Bounds on ground-state correlations in the extended Hubbard model on a chain with four-rings, hexagons and five sites per cell at n = 1

Spin-½ electrons move on an infinite one-dimensional lattice with sites A, B, C, D and E in each cell. Each cell's bonds, with the far end's cell offset in brackets, are of three types:
  α: A–B, A–D, B–C, C–D
  β: B–E, D–E
  γ: A–C(1), C–A(1)
Coordination numbers are 4 for A and C, 3 for B and D, and 2 for E.

  H = Σ_bonds [−t T_ij + V q_i q_j] + Σ_sites (U/2) q_i²,

with T_ij = Σ_σ (c†_iσ c_jσ + h.c.) and q_i = n_i − 1. Here t = 1, V = 1.5 and U = 8. There is n = 1 electron per site, and e is the ground-state energy per site. What can be proved about ⟨q(B0)²⟩ and ⟨q(A0) q(C1)⟩ and about other local means, in any ground state averaged over the translations and point symmetries of H? Sites are named by position, so B1 is site B of cell 1.

Bounds and proved ranges are rounded outwards (lower ends down, upper ends up). Percentages and ratios come from the printed numbers.

Averaging also over spin rotations and the particle–hole symmetry changes none of the means bounded here. The state's expectation values (moments) have the given density, and obey four more kinds of constraint. Minimizing and maximizing a mean over all symmetric moments that do so is a semidefinite program, whose dual certifies the range.

Positivity: ⟨O†O⟩ ≥ 0 for every O on one bond, and for all linear combinations of the following. Operators are taken from windows: those of radius 0 to 2, counted in bonds, around the sites A0 B0 hold 2, 7 and 15 sites. The largest supplies c_i; b_i. That of radius 1 supplies S_i; {n_i, n_i²}; c_i c_i; c†_i c_j; c_i c_j; q_i c_j; S_i c_j; c†_i c_j c_j; S_i S_j; S_i c_l; q_i c_l; S_i b_j. Here a pair i, j is a bond; l is two bonds from i; b_iσ = (2n_i,−σ − 1)c_iσ; S is the spin. Adjoints and all spin components are included. Positivity is also imposed for all O on the sites B0 D0 E0, A0 B0 C0, A0 B0 D0, A0 B0 E0, A0 B0 C1 and A0 C1 A2. These involve 840 moments and give e ≥ −0.5704.

Energy: a ground state lies below every trial state. Uncorrelated sites, filled at random so as to minimize just the on-site terms, have energy 0. A Hartree–Fock state in a doubled cell (local spins up to 0.46, hardly any net spin) gives e ≤ −0.4465. Matrix-product states of bond dimension 16, 40 and 100 give e ≤ −0.4526, −0.5003 and −0.5099. So the moments' energy is held below −0.5099.

Stationarity: ⟨[H, O]⟩ = 0 for every number-conserving O. A search among O of low degree gave 18 independent equations with no new moments, raising the bound to −0.5676.

Stability: the state is a ground state of H − μN for some chemical potential μ, so ⟨O†[H − μN, O]⟩ ≥ 0. This is imposed for linear combinations of one-site operators from the window of radius 1. Particle–hole symmetry allows μ = 0, so they may add or remove particles. For Hermitian O it is the sum rule ⟨[O, [H, O]]⟩ ≥ 0:
  O = q(B0) gives 2⟨T(A0,B0)⟩ + ⟨T(B0,E0)⟩ ≥ 0.

The table has the proved ranges as constraints are added, and then as some are weakened again.
constraints | ⟨q(B0)²⟩ | ⟨q(A0) q(C1)⟩ | seconds
single bonds and energy | 0.000 to 0.911 | −0.944 to 0.648 | <0.1
positivity and energy | 0.047 to 0.216 | −0.194 to 0.009 | 6
+ stationarity | 0.082 to 0.173 | −0.174 to −0.002 | 6
+ stability | 0.082 to 0.173 | −0.174 to −0.002 | 6
all four, with the mean-field ceiling −0.4465 | 0.064 to 0.228 | −0.242 to 0.028 | 6
no energy ceiling | 0.000 to 0.653 | −0.842 to 0.080 | 6
no energy ceiling and no stability | 0.000 to 1.000 | −0.966 to 1.000 | 5
For ⟨q(B0)²⟩, stationarity narrows the range by 46%. With no ceiling it is 7.2 times as wide, and there stability cuts 35% of the range. For ⟨q(A0) q(C1)⟩, stationarity narrows the range by 15%. With no ceiling it is 5.4 times as wide, and there stability cuts 53% of the range.

With all constraints, the proved ranges are these, beside uncertified values.
mean | bonds apart | proved range | best trial state | mean field
⟨q(B0)²⟩ | 0 | 0.082 to 0.173 | 0.104 | 0.102
⟨q(A0)²⟩ | 0 | 0.105 to 0.291 | 0.141 | 0.141
⟨q(E0)²⟩ | 0 | 0.038 to 0.160 | 0.079 | 0.072
⟨T(A0,C1)⟩ | 1 | 0.363 to 0.988 | 0.567 | 0.536
⟨T(B0,E0)⟩ | 1 | 0.310 to 0.785 | 0.610 | 0.516
⟨T(A0,B0)⟩ | 1 | 0.334 to 0.676 | 0.518 | 0.494
⟨S(B0)·S(E0)⟩ | 1 | −0.448 to −0.005 | −0.405 | −0.231
⟨S(A0)·S(C1)⟩ | 1 | −0.407 to 0.017 | −0.241 | −0.206
⟨S(A0)·S(B0)⟩ | 1 | −0.398 to −0.006 | −0.274 | −0.212
⟨S(A0)·S(E0)⟩ | 2 | −0.218 to 0.210 | 0.170 | 0.196
⟨S(A0)·S(C0)⟩ | 2 | −0.359 to 0.208 | 0.152 | 0.180
⟨S(C0)·S(C2)⟩ | 2 | −0.551 to 0.212 | 0.103 | 0.179
⟨q(A0) q(C1)⟩ | 1 | −0.174 to −0.002 | −0.036 | −0.036
⟨q(A0) q(B0)⟩ | 1 | −0.096 to −0.009 | −0.030 | −0.031
⟨q(B0) q(E0)⟩ | 1 | −0.086 to −0.011 | −0.037 | −0.033
⟨q(A0) q(E0)⟩ | 2 | −0.044 to 0.058 | −0.001 | −0.002

The sign of the spin correlation is antiferromagnetic for ⟨S(B0)·S(E0)⟩ and ⟨S(A0)·S(B0)⟩, and left open for ⟨S(A0)·S(C1)⟩, ⟨S(A0)·S(E0)⟩, ⟨S(A0)·S(C0)⟩ and ⟨S(C0)·S(C2)⟩. The ranges exclude none of the mean-field values. The energy itself is known to 11% of the 0.5099 gained over the uncorrelated sites: −0.5676 ≤ e ≤ −0.5099.